Spin-polarized electrons in the n = 3 Landau level at ν = 1/7 with Thomas–Fermi repulsion: bounds in the thermodynamic limit

Spin-polarized electrons are restricted to the n = 3 Landau level of the infinite plane, at filling ν = 1/7. In units of the magnetic length ℓ and e²/ℓ, the potential's Fourier transform is 2πf(q)/q with f = q/(1 + q), the level's form factor is F(q) exp(−q²/4) with F = 1 − (3/2) q² + (3/8) q⁴ − (1/48) q⁶, and a uniform background cancels the q = 0 term. Bound e, the least energy per particle of a translation-invariant state.

Bounds are rounded outwards (lower ones down, upper ones up). Gaps come from the printed numbers.

A full level has the exchange energy −X, with X = ½∫ f F² exp(−q²/2) dq ≈ 0.144942 (rounded up), and uniform Hartree–Fock has e₀ = −νX ≈ −0.02071. Fourier components b_G of the local filling add Σ b_G² U(G)/(2ν), where U is the direct minus the exchange potential. These periodic states (the crystals are triangular), averaged over translations, bound e from above. Each shows its first shells with |b_G| > 0.002, with U at the unrounded G, and r collects the other shells and the rounding.
Stripes of wave number 0.95, G ≈ 0.95, 1.90, 2.85: e₀ + (7/2)·[2·0.138²·(−0.075) + 2·0.124²·(−0.041) + 2·0.103²·(−0.029) + r] ≤ −0.039, with r ≈ −0.0006.
Electron crystal, G ≈ 1.02, 1.76, 2.04: e₀ + (7/2)·[6·0.110²·(−0.067) + 6·0.066²·(−0.033) + 6·0.051²·(−0.045) + r] ≤ −0.04394, with r ≈ −0.00021.
Two-electron bubbles, G ≈ 0.72, 1.25, 1.44: e₀ + (7/2)·[6·0.109²·(−0.058) + 6·0.059²·(−0.030) + 6·0.041²·(−0.017) + r] ≤ −0.040, with r ≈ −0.0007.
Three-electron bubbles, G ≈ 0.59, 1.02, 1.18: e₀ + (7/2)·[6·0.109²·0.008 + 6·0.058²·(−0.067) + 6·0.039²·(−0.041) + r] ≤ −0.027, with r ≈ −0.0008.

The pair projector on relative angular momentum m has the Fourier transform 4π L_m(q²) exp(−q²/2), with Laguerre's L_m. A positive-definite interaction costs at least its Hartree energy less its self-energy, which for that projector is ν − (−1)^m per particle. Pairs with even m don't occur, so their energies can be changed freely, and the others can be lowered. So add any pair energies w_m with w_m ≤ 0 for odd m and P(q) = f F² + 2q Σ w_m L_m(q²) ≥ 0 for q ≥ 0. Then e ≥ −X − (6/7) Σ_even w_m + (8/7) Σ_odd w_m.
With w₀, …, w₈ = −0.04887, 0, −0.02276, −0.00461, −0.02438, −0.01081, −0.03697, −0.00665, 0, Σ w_m L_m(x) = −0.15505 + 0.47929 x − 0.98517 x²/2! + 1.18238 x³/3! − 0.86573 x⁴/4! + 0.37228 x⁵/5! − 0.08352 x⁶/6! + 0.00665 x⁷/7!, at x = q². An exact root count shows P ≥ 0, with local minima of 9.8×10⁻⁶ at q ≈ 0.94, 8.4×10⁻⁵ at q ≈ 1.97, 0.0016 at q ≈ 3.10 and 0.18 at q ≈ 4.39. So e ≥ −0.144942 + (−6/7)·(−0.13298) + (8/7)·(−0.02207) ≥ −0.05619.

The table gives nearly the best such bound, with w_m to six places, as more m are used, so its rows are separate certificates that can beat the more coarsely rounded working above. It also describes the dual optimum (uncertified): the rings where P = 0, which carry all its structure factor, and its pairs per particle in each channel, which would be 2/7 without correlations.
m ≤ | e ≥ | gap | first rings, q | pairs, m = 1, 3, … | time
0 | −0.14495 | 435% | – | – | 30 ms
2 | −0.14495 | 435% | – | – | 80 ms
4 | −0.14495 | 435% | – | – | 80 ms
6 | −0.14495 | 435% | – | – | 0.1 s
8 | −0.05617 | 53% | 0.93, 1.97, 3.10 | 0.23, 0, 0, 0 | 0.3 s
12 | −0.04959 | 24% | 1.02, 1.89, 2.78 | 8×10⁻⁶, 0, 0, 0 | 0.3 s
20 | −0.04950 | 24% | 1.02, 1.87, 2.72 | 0.01, 0, 0, 0 | 0.5 s
32 | −0.04935 | 23% | 1.00, 1.79, 2.13 | 0.02, 0, 0, 0 | 1 s
So −0.04935 ≤ e ≤ −0.04394, with the lower bound from the row m ≤ 32, whose own certificate isn't printed. Gaps are shares of e₀ − (−0.04394) = 0.02323, and include the trial state's error.

Other fillings, with m ≤ 20:
ν | e ≥ | e ≤ | best state tried
1/6 | −0.05385 | −0.04713 | two-electron bubbles
1/4 | −0.06885 | −0.06038 | two-electron bubbles
1/3 | −0.08195 | −0.07140 | three-electron bubbles
2/5 | −0.09041 | −0.07779 | stripes of wave number 0.85
1/2 | −0.10161 | −0.08961 | stripes of wave number 0.85